Overlapping pair projectors on a graph of six sites and six bonds

Each site has d states, and Pᵢⱼ projects two sites on the pair state (i,j) = Σₖ|kk⟩/√d. Enclose the lowest eigenvalue E₀ of
  (a) H = −2P₁₂ − 2P₂₃ − 2P₂₄ − 3P₄₅ − 4P₄₆ − 3P₅₆, with d = 4
  (b) H = −P₁₂ − 2P₂₃ − 3P₂₄ − 2P₄₅ − 2P₄₆ − P₅₆, with d = 3
  (c) H = −3P₁₂ − 3P₂₃ − 2P₂₄ − 2P₄₅ − 2P₄₆ − 2P₅₆, with d = 3

Bounds, including intermediate ones, are rounded outwards (lower ones down, upper ones up). Percentages come from the rounded numbers as printed.

(a) Giving each term its own lowest eigenvalue, E₀ ≥ −16. Two projectors that share a site obey PP′P = P/d², so their ranges overlap by 1/d. Divide each bond's coupling into weights w for its two ends. Around one site, Σ wP is then at most the top eigenvalue of the Gram matrix with diagonal w and other entries √(ww′)/d. That matrix is diagonal plus rank one, so a number λ, no less than any w, is at least that eigenvalue if Σ w/(dλ − (d − 1)w) ≤ 1. Split −H into the left sides of
  2P₁₂ + 2P₂₃ + P₂₄ ≤ 2.66, as 2/4.64 + 2/4.64 + 1/7.64 ≤ 0.9930
  P₂₄ + 2P₄₅ + 2P₄₆ ≤ 2.66, as 1/7.64 + 2/4.64 + 2/4.64 ≤ 0.9930
  P₄₅ + P₅₆ ≤ 1.25, as 1/2 + 1/2 = 1
  2P₄₆ + 2P₅₆ ≤ 2.5, as 2/4 + 2/4 = 1
So E₀ ≥ −9.07.

For an upper bound, take 2a + b + c with a = (1,2)(3,5)(4,6), b = (1,2)(3,4)(5,6), c = (1,2)(3,6)(4,5). Two such products, drawn together, form loops, and overlap by d^(loops − pairs). Pᵢⱼ multiplies that by 1 if i and j are an odd number of steps apart on a loop, by 1/d if an even number, and by 1/d² if on different loops. So
  ⟨a|H|a⟩ = −(6 + 10/16) = −53/8
  ⟨a|b⟩ = 1/4, ⟨a|H|b⟩ = −(1/4)(9 + 3/4 + 4/16) = −5/2
  ⟨a|c⟩ = 1/4, ⟨a|H|c⟩ = −(1/4)(9 + 3/4 + 4/16) = −5/2
  ⟨b|H|b⟩ = −(5 + 11/16) = −91/16
  ⟨b|c⟩ = 1/4, ⟨b|H|c⟩ = −(1/4)(8 + 4/4 + 4/16) = −37/16
  ⟨c|H|c⟩ = −(5 + 11/16) = −91/16
and ⟨H⟩ = [4·(−53/8) + 4·(−5/2) + 4·(−5/2) − 91/16 + 2·(−37/16) − 91/16]/[4 + 4·(1/4) + 4·(1/4) + 1 + 2·(1/4) + 1] = −125/17 ≤ −7.3529.

Hence −9.07 ≤ E₀ ≤ −7.3529, a gap of 27% of the trial energy's depth below the spectrum's mean (at −1). Numerically (uncertified) E₀ ≈ −7.8920, so the lower bound has 69% of the slack.

(b) Term by term, E₀ ≥ −11. Split −H into the left sides of
  P₁₂ + 2P₂₃ + (3/2)P₂₄ ≤ 2.62, as 1/5.86 + 2/3.86 + 1.5/4.86 ≤ 0.9975
  (3/2)P₂₄ + (3/2)P₄₅ + (3/2)P₄₆ ≤ 2.5, as 1.5/4.5 + 1.5/4.5 + 1.5/4.5 = 1
  (1/2)P₄₅ + (1/2)P₅₆ ≤ 2/3, as 0.5/1 + 0.5/1 = 1
  (1/2)P₄₆ + (1/2)P₅₆ ≤ 2/3, as 0.5/1 + 0.5/1 = 1
So E₀ ≥ −484/75 ≥ −6.4534.

For an upper bound, take a + b + c with a = (1,3)(2,4)(5,6), b = (1,5)(2,3)(4,6), c = (1,6)(2,3)(4,5). So
  ⟨a|H|a⟩ = −(4 + 7/9) = −43/9
  ⟨a|b⟩ = 1/9, ⟨a|H|b⟩ = −(1/9)(8 + 3/3) = −1
  ⟨a|c⟩ = 1/9, ⟨a|H|c⟩ = −(1/9)(8 + 3/3) = −1
  ⟨b|H|b⟩ = −(4 + 7/9) = −43/9
  ⟨b|c⟩ = 1/3, ⟨b|H|c⟩ = −(1/3)(6 + 1/3 + 4/9) = −61/27
  ⟨c|H|c⟩ = −(4 + 7/9) = −43/9
and ⟨H⟩ = [−43/9 + 2·(−1) + 2·(−1) − 43/9 + 2·(−61/27) − 43/9]/[1 + 2·(1/9) + 2·(1/9) + 1 + 2·(1/3) + 1] = −617/111 ≤ −5.5585.

Hence −6.4534 ≤ E₀ ≤ −5.5585, a gap of 21% of the trial energy's depth below the spectrum's mean (at −11/9). Numerically E₀ ≈ −5.9474, so the lower bound has 57% of the slack.

(c) Term by term, E₀ ≥ −14. Split −H into the left sides of
  3P₁₂ + 3P₂₃ + (3/2)P₂₄ ≤ 4.36, as 3/7.08 + 3/7.08 + 1.5/10.08 ≤ 0.9963
  (1/2)P₂₄ + P₄₅ + P₄₆ ≤ 1.46, as 0.5/3.38 + 1/2.38 + 1/2.38 ≤ 0.9883
  P₄₅ + P₅₆ ≤ 4/3, as 1/2 + 1/2 = 1
  P₄₆ + P₅₆ ≤ 4/3, as 1/2 + 1/2 = 1
So E₀ ≥ −1273/150 ≥ −8.4867.

For an upper bound, take a + b + c with a = (1,2)(3,4)(5,6), b = (1,4)(2,3)(5,6), c = (1,2)(3,5)(4,6). So
  ⟨a|H|a⟩ = −(5 + 9/9) = −6
  ⟨a|b⟩ = 1/3, ⟨a|H|b⟩ = −(1/3)(8 + 2/3 + 4/9) = −82/27
  ⟨a|c⟩ = 1/3, ⟨a|H|c⟩ = −(1/3)(7 + 2/3 + 5/9) = −74/27
  ⟨b|H|b⟩ = −(5 + 9/9) = −6
  ⟨b|c⟩ = 1/9, ⟨b|H|c⟩ = −(1/9)(10 + 4/3) = −34/27
  ⟨c|H|c⟩ = −(5 + 9/9) = −6
and ⟨H⟩ = [−6 + 2·(−82/27) + 2·(−74/27) − 6 + 2·(−34/27) − 6]/[1 + 2·(1/3) + 2·(1/3) + 1 + 2·(1/9) + 1] = −866/123 ≤ −7.0406.

Hence −8.4867 ≤ E₀ ≤ −7.0406, a gap of 26% of the trial energy's depth below the spectrum's mean (at −14/9). Numerically E₀ ≈ −7.7896, so the upper bound has 52% of the slack.